Barta bounds for the 3dδ level of SN²²⁺ at R = 1.2

An electron in ℝ³ has H = −½Δ − 16/r_A − 7/r_B in atomic units, with A and B fixed 1.2 apart. With ξ = (r_A+r_B)/1.2 and η = (r_B−r_A)/1.2, 3dδ is ρ²e^(2iφ)f(ξ)g(η), in cylindrical ρ and φ, where f has no node and g has no node. We enclose its energy E without any integral.

Bounds are rounded outwards (lower ones down, upper ones up). Gaps come from the printed bounds.

The atomic ψ = ρ²e^(2iφ)exp(−(16/3)r_A) has Hψ/ψ = −128/9 − 7/r_B, which has no floor. With both cusps, ρ²e^(2iφ)exp(−(16/3)r_A − (7/3)r_B) has Hψ/ψ = −305/18 − (112/9)cos θ, where AB subtends θ at the electron, so −529/18 ≤ E ≤ −9/2.

For E = −(25/18)p², 2r_Ar_B(H−E) acts on fg as the sum of
X = −(ξ²−1)∂² − 6ξ∂ + p²(ξ²−1) − 27.6ξ and Y = −(1−η²)∂² + 6η∂ + p²(1−η²) − 10.8η.
X's lowest eigenvalue α and Y's lowest β grow with p and cancel at 3dδ, so α + β ≥ 0 at some p proves E ≥ −(25/18)p². By Barta's inequality they lie within the ranges of Xf/f and Yg/g for positive trial functions.

From below, take p = 3.82, t = (ξ−1)/(ξ+1) in [0,1), and f = (ξ+1)^(0.62) e^(−3.82ξ)h(t). Then Xf/f has the term (7.64×3.62 − 27.6)ξ ≥ 0.0568, and the rest is −6.597 − 1.624t − [t(1−t)²h″ + (3 − 16.04t − 2.24t²)h′]/h. Put h = exp(∫v dt) with v = 0.1. That makes the rest
−6.897 − 0.030t + 0.244t² − 0.01t³,
whose turning and end values are −6.897 at t = 0, −6.898 at 0.06 and −6.693 at 1. Adding the ξ term's 0.0568, α ≥ −6.85.
Put g = exp(∫v dη) with v = 2 + 1.4η. Then Yg/g = 14.592 − 10.8η − 14.592η² − (1−η²)(5.4 + 5.6η + 1.96η²) + 6η(2 + 1.4η)
= 9.192 − 4.4η − 2.752η² + 5.6η³ + 1.96η⁴,
whose turning and end values are 7.200 at η = −1, 10.204 at −0.40, 7.025 at 0.60 and 9.600 at 1. So β ≥ 7.02, α + β ≥ 0.17, and E ≥ −(25/18)(3.82)² ≥ −20.27. Here and below, coefficients are shown rounded, but each step and value uses the exact ones.

From above, take p = 3.75, and f = (ξ+1)^(0.68) e^(−3.75ξ)h(t). Then Xf/f has the term (7.5×3.68 − 27.6)ξ = 0, and the rest is −7.14 − 1.8224t − [t(1−t)²h″ + (3 − 15.64t − 2.36t²)h′]/h. Put h = exp(∫v dt) with v = 0.1. That makes the rest
−7.44 − 0.2684t + 0.256t² − 0.01t³,
whose turning and end values are −7.4400 at t = 0, −7.5119 at 0.54 and −7.4624 at 1. So α ≤ −7.440.
Put g = exp(∫v dη) with v = 2.6 + 0.4η. Then Yg/g = 14.0625 − 10.8η − 14.0625η² − (1−η²)(7.16 + 2.08η + 0.16η²) + 6η(2.6 + 0.4η)
= 6.9025 + 2.72η − 4.6625η² + 2.08η³ + 0.16η⁴,
whose turning and end values are −2.4000 at η = −1, 7.3818 at 0.41, 7.1920 at 0.94 and 7.2000 at 1. So β ≤ 7.382, α + β ≤ −0.058, and E ≤ −(25/18)(3.75)² ≤ −19.53.

At p = 3.82, α's floor −6.85 becomes −8.17 without the coefficient 0.1. At p = 3.82, β's floor 7.02 becomes −2.40 without the coefficient 2 and −1.20 without the coefficient 1.4. Without (ξ+1)^(0.62), Xf/f would fall like −4.68ξ and give no bound.

Tuning p and the polynomials in the two exponents, of the listed degrees in t and η, gives these bounds on E. It starts from a fit to the finite-difference results below. The slack is how far the floors lie under α and β at the true p.
degrees | lower | upper | gap/(−E) | slack under α, β | time
0, 0 | −50.8 | −13.7 | 188% | 1, 18 | 3 ms
0, 1 | −29.5 | −19.1 | 53% | 1, 7 | 20 ms
1, 2 | −20.09 | −19.60 | 2.5% | 0.002, 0.5 | 50 ms
1, 3 | −19.755 | −19.659 | 0.49% | 0.002, 0.08 | 70 ms
2, 4 | −19.6973 | −19.6917 | 0.028% | 0.0002, 0.004 | 70 ms
3, 6 | −19.69431 | −19.69369 | 0.0031% | <10⁻⁶, 0.0002 | 0.1 s
4, 8 | −19.694114 | −19.694083 | 0.00016% | <10⁻⁶, 2×10⁻⁵ | 0.1 s

Finite differences, uncertified, give E ≈ −19.6941 and α = −β ≈ −7.329. At degree 2, the best Yg/g touches its floor at −1.00 (weight 0.06) and 0.63 (weight 0.94), the weights being the Lagrange multipliers of the search for the highest floor. As a distribution these have ⟨η⟩ = 0.53 and ⟨η²⟩ = 0.43, against the true 0.57 and 0.38.